Choosing moments to bound the energy of a C₁₁H₁₁ cation with one pentagon in the extended Hubbard model

The neutral parent is C₁₁H₁₁, with the SMILES [CH2]C1=CC(=C)C(C=CC=C)=C1. Its 11 carbons, numbered in that order, have one π orbital each, and the 11 bonds are 1–2–3–4–5, 6–7–8–9–10, 2–11, 4–6 and 6–11. The Hamiltonian is H = −t Σ hᵢⱼ + U Σ nᵢ↑nᵢ↓ + V Σ (nᵢ − 1)(nⱼ − 1), where hᵢⱼ = Σσ (c†ᵢσ cⱼσ + h.c.) hops along a bond. Here t = 1, U = 3 and V = 0.5 on the bonds, so energies are in units of t.

E₀ is the lowest energy of this finite lattice model with 10 π electrons. Which of 11 families of constraints raise a lower bound on it most cheaply?

Bounds are rounded outwards (lower ones down, upper ones up), and in the table of candidates, shares between 1.5% and 2% are rounded down. Unless stated otherwise, gaps and percentages come from the printed numbers.

The Hückel levels are −2.309, −1.675, −1.274, −1, −0.390, 0, 0.318, 0.803, 1.545, 1.898 and 2.086, so 10 free electrons close a shell below a gap of 0.390, at a total of −13.30. With the interaction, the best determinant found, with Sᶻ = 1, gives E₀ ≤ −7.838, and a Lanczos vector of spin 0 over 213,444 determinants gives E₀ ≤ −8.764. Their difference, 0.926, serves as the correlation energy.

A ground state makes the matrix ⟨A†B⟩ positive semidefinite for A, B in any list of operators, and has ⟨A†(Σnᵢ − 10)⟩ = 0, so the least ⟨H⟩ under these conditions is a lower bound. The first list has 1, cᵢσ, nᵢ, nᵢ↑nᵢ↓, cᵢ↑cᵢ↓, the spins Sᵢ and their adjoints. Averaging over spin rotations leaves 407 unknown moments, and the bound is −13.410. No state has the optimal moments found. They make atom 9 empty, single and double with probabilities p₀ = 0.018, p₁ = 0.982 and p₂ = 0.000, for which Cauchy–Schwarz limits √(⟨h₈₉⟩² + ⟨h₉,₁₀⟩²) to √(8p₁)(√p₀ + √p₂) = 0.38, yet they have √(0.998² + 1.708²) = 1.98.

At atom 2 the equations of motion are
  [c₂↑, H] = −c₁↑ − c₃↑ − c₁₁↑ + 3n₂↓c₂↑ + φc₂↑,
  [n₂↓c₂↑, H] = 3n₂↓c₂↑ + φn₂↓c₂↑ − (n₂↓c₁↑ − S⁻₂c₁↓ + c†₁↓c₂↑c₂↓) − (n₂↓c₃↑ − S⁻₂c₃↓ + c†₃↓c₂↑c₂↓) − (n₂↓c₁₁↑ − S⁻₂c₁₁↓ + c†₁₁↓c₂↑c₂↓),
where φ = 0.5(n₁ − 1) + 0.5(n₃ − 1) + 0.5(n₁₁ − 1) is the potential of the other atoms.
They suggest some of these 11 candidates, each taken together with adjoints, spin-rotated images and i ↔ j:
- Hubbard operators: nᵢ↓cᵢ↑ on the 11 atoms
- hops: Σσ c†ᵢσ cⱼσ on the 11 bonds
- triplet pairs: cᵢ↑cⱼ↑ on the 11 bonds
- spin-dressed electrons: Sᶻᵢcⱼ↑ + S⁻ᵢcⱼ↓ on the 11 bonds
- pair-dressed holes: c†ⱼ↓cᵢ↑cᵢ↓ on the 11 bonds
- electron triples: cᵢ↑cᵢ↓cⱼ↑ on the 11 bonds
- exchange operators: Sᵢ·Sⱼ on the 11 bonds
- distant charge dressings: nᵢcₖ↑ on the 14 pairs i, k two bonds apart
- distant pairs: cᵢσ cₖσ′ on the 14 pairs i, k two bonds apart
- two-site density matrices: ρ ⪰ 0 on the 11 bonds
- three-site density matrices: ρ ⪰ 0 on the 14 connected triples

Each round tries every candidate left. The table gives the share of the remaining gap that it closes, and in brackets the moments that it adds. Of those that close at least 2% and a third of the round's largest share, the best per added moment is kept. A row ends when its family is kept. We stop after six rounds. Figures for sets whose bounds aren't printed use unrounded values.

candidate | round 1 | round 2 | round 3 | round 4 | round 5 | round 6
Hubbard operators | 62% (165) | 56% (132)
hops | 35% (330) | 23% (308) | 11% (308) | 29% (308)
triplet pairs | 0% (55) | 1% (55) | 0% (55) | 0% (55) | 0.4% (41) | <0.1% (41)
spin-dressed electrons | 0% (437) | 32% (404) | 27% (602)
pair-dressed holes | 37% (412) | 18% (390) | 3% (588) | 10% (930) | 15% (902) | 9% (776)
electron triples | <0.1% (284) | 2% (262) | 0% (262) | 1% (248) | 2% (234) | 1.7% (164)
exchange operators | 0% (253) | 0% (253) | 0% (253) | 0% (253) | 1% (335) | 1% (265)
distant charge dressings | 1% (624) | 1% (624) | 19% (816) | 21% (1320) | 14% (1260) | 9% (1176)
distant pairs | 0% (336) | 3% (336) | 0% (308) | 2% (308) | 10% (273) | 0% (273)
two-site density matrices | 32% (33)
three-site density matrices | 65% (1027) | 48% (994) | 36% (952) | 41% (798) | 32% (714)

round | added | moments | largest block | seconds for the kept set | E₀ ≥ | gap/correlation energy
1 | two-site density matrices | 440 | 22 | 0.5 | −11.938 | 343%
2 | Hubbard operators | 572 | 22 | 0.6 | −10.158 | 151%
3 | spin-dressed electrons | 1174 | 44 | 2.0 | −9.785 | 110%
4 | hops | 1482 | 44 | 3.5 | −9.494 | 79%
5 | three-site density matrices | 2196 | 44 | 8.9 | −9.260 | 54%
6 | pair-dressed holes | 2972 | 66 | 17 | −9.215 | 49%

The spin-dressed electrons work together with the two-site density matrices: they raise the bound by under 0.001 in round 1, but by 1.015 in round 2. Once the Hubbard operators are in, the gain from hops falls from 0.720 to 0.158. Leaving one family out of the final set multiplies its gap by 1.00 (two-site density matrices), 1.21 (Hubbard operators), 1.59 (spin-dressed electrons), 1.15 (hops), 1.38 (three-site density matrices) and 1.10 (pair-dressed holes).

Here are some uncertified moments of the optima found, beside the trial state's. Some spin correlations are left out.

moment | round 1 | round 2 | round 6 | trial state
⟨n₁⟩ | 0.818 | 0.859 | 0.869 | 0.805
⟨n₂⟩ | 0.981 | 0.937 | 0.932 | 0.928
⟨n₃⟩ | 0.824 | 0.851 | 0.856 | 0.712
⟨n₄⟩ | 0.933 | 0.954 | 0.934 | 0.921
⟨n₅⟩ | 0.671 | 0.846 | 0.857 | 0.769
⟨n₁↑n₁↓⟩ | 0.019 | 0.047 | 0.052 | 0.047
⟨n₂↑n₂↓⟩ | 0.077 | 0.153 | 0.149 | 0.155
⟨n₃↑n₃↓⟩ | 0.008 | 0.075 | 0.079 | 0.056
⟨n₄↑n₄↓⟩ | 0.089 | 0.160 | 0.151 | 0.151
⟨n₅↑n₅↓⟩ | 0.021 | 0.055 | 0.056 | 0.048
⟨h₁₂⟩ | 1.182 | 1.276 | 1.194 | 1.244
⟨h₂₃⟩ | 1.079 | 0.979 | 0.976 | 0.966
⟨h₂,₁₁⟩ | 1.106 | 0.931 | 0.905 | 0.823
⟨h₃₄⟩ | 1.133 | 1.048 | 0.986 | 0.941
⟨h₄₅⟩ | 1.259 | 1.351 | 1.262 | 1.359
⟨S₁·S₂⟩ | – | – | −0.269 | −0.267
⟨S₂·S₃⟩ | – | – | −0.147 | −0.111
⟨S₂·S₁₁⟩ | – | – | −0.143 | −0.111
⟨S₃·S₄⟩ | – | – | −0.151 | −0.101

The mean occupations per one-electron orbital, each rounded on its own, are:

level | round 1 | round 2 | round 6 | trial state
−2.309 | 1.988 | 1.985 | 1.942 | 1.935
−1.675 | 1.992 | 1.961 | 1.916 | 1.905
−1.274 | 1.978 | 1.896 | 1.858 | 1.849
−1.000 | 1.965 | 1.883 | 1.833 | 1.830
−0.390 | 1.659 | 1.267 | 1.321 | 1.653
0.000 | 0.299 | 0.599 | 0.649 | 0.237
0.318 | 0.035 | 0.264 | 0.190 | 0.254
0.803 | 0.033 | 0.053 | 0.121 | 0.140
1.545 | 0.017 | 0.039 | 0.078 | 0.092
1.898 | 0.021 | 0.030 | 0.045 | 0.049
2.086 | 0.013 | 0.023 | 0.047 | 0.055

With the multipliers checked in interval arithmetic, the families kept give −9.215 ≤ E₀ ≤ −8.764. For other values of V, here is the bracket with the first list and Hubbard operators, and the share of it that one more family closes.

V | 0 | 0.375 | 0.75 | 1.5 | 3
E₀ ≤ | −8.171 | −8.603 | −9.117 | −10.549 | −17.565
E₀ ≥ | −9.260 | −10.179 | −11.242 | −14.015 | −22.930
hops | 0% | 15% | 24% | 32% | 39%
triplet pairs | 0% | 0% | 0% | 0% | 0%
spin-dressed electrons | 48% | 28% | 15% | 5% | 2%
pair-dressed holes | 4% | 3% | 2% | 1% | 2%
electron triples | 0% | 18% | 13% | 5% | 3%
exchange operators | 0% | 0% | 0% | 0% | 0%
distant charge dressings | 8% | 28% | 39% | 52% | 52%
distant pairs | 0% | 0% | 0% | 0% | 0%
two-site density matrices | 2% | 21% | 18% | 10% | 4%
three-site density matrices | 34% | 48% | 49% | 44% | 50%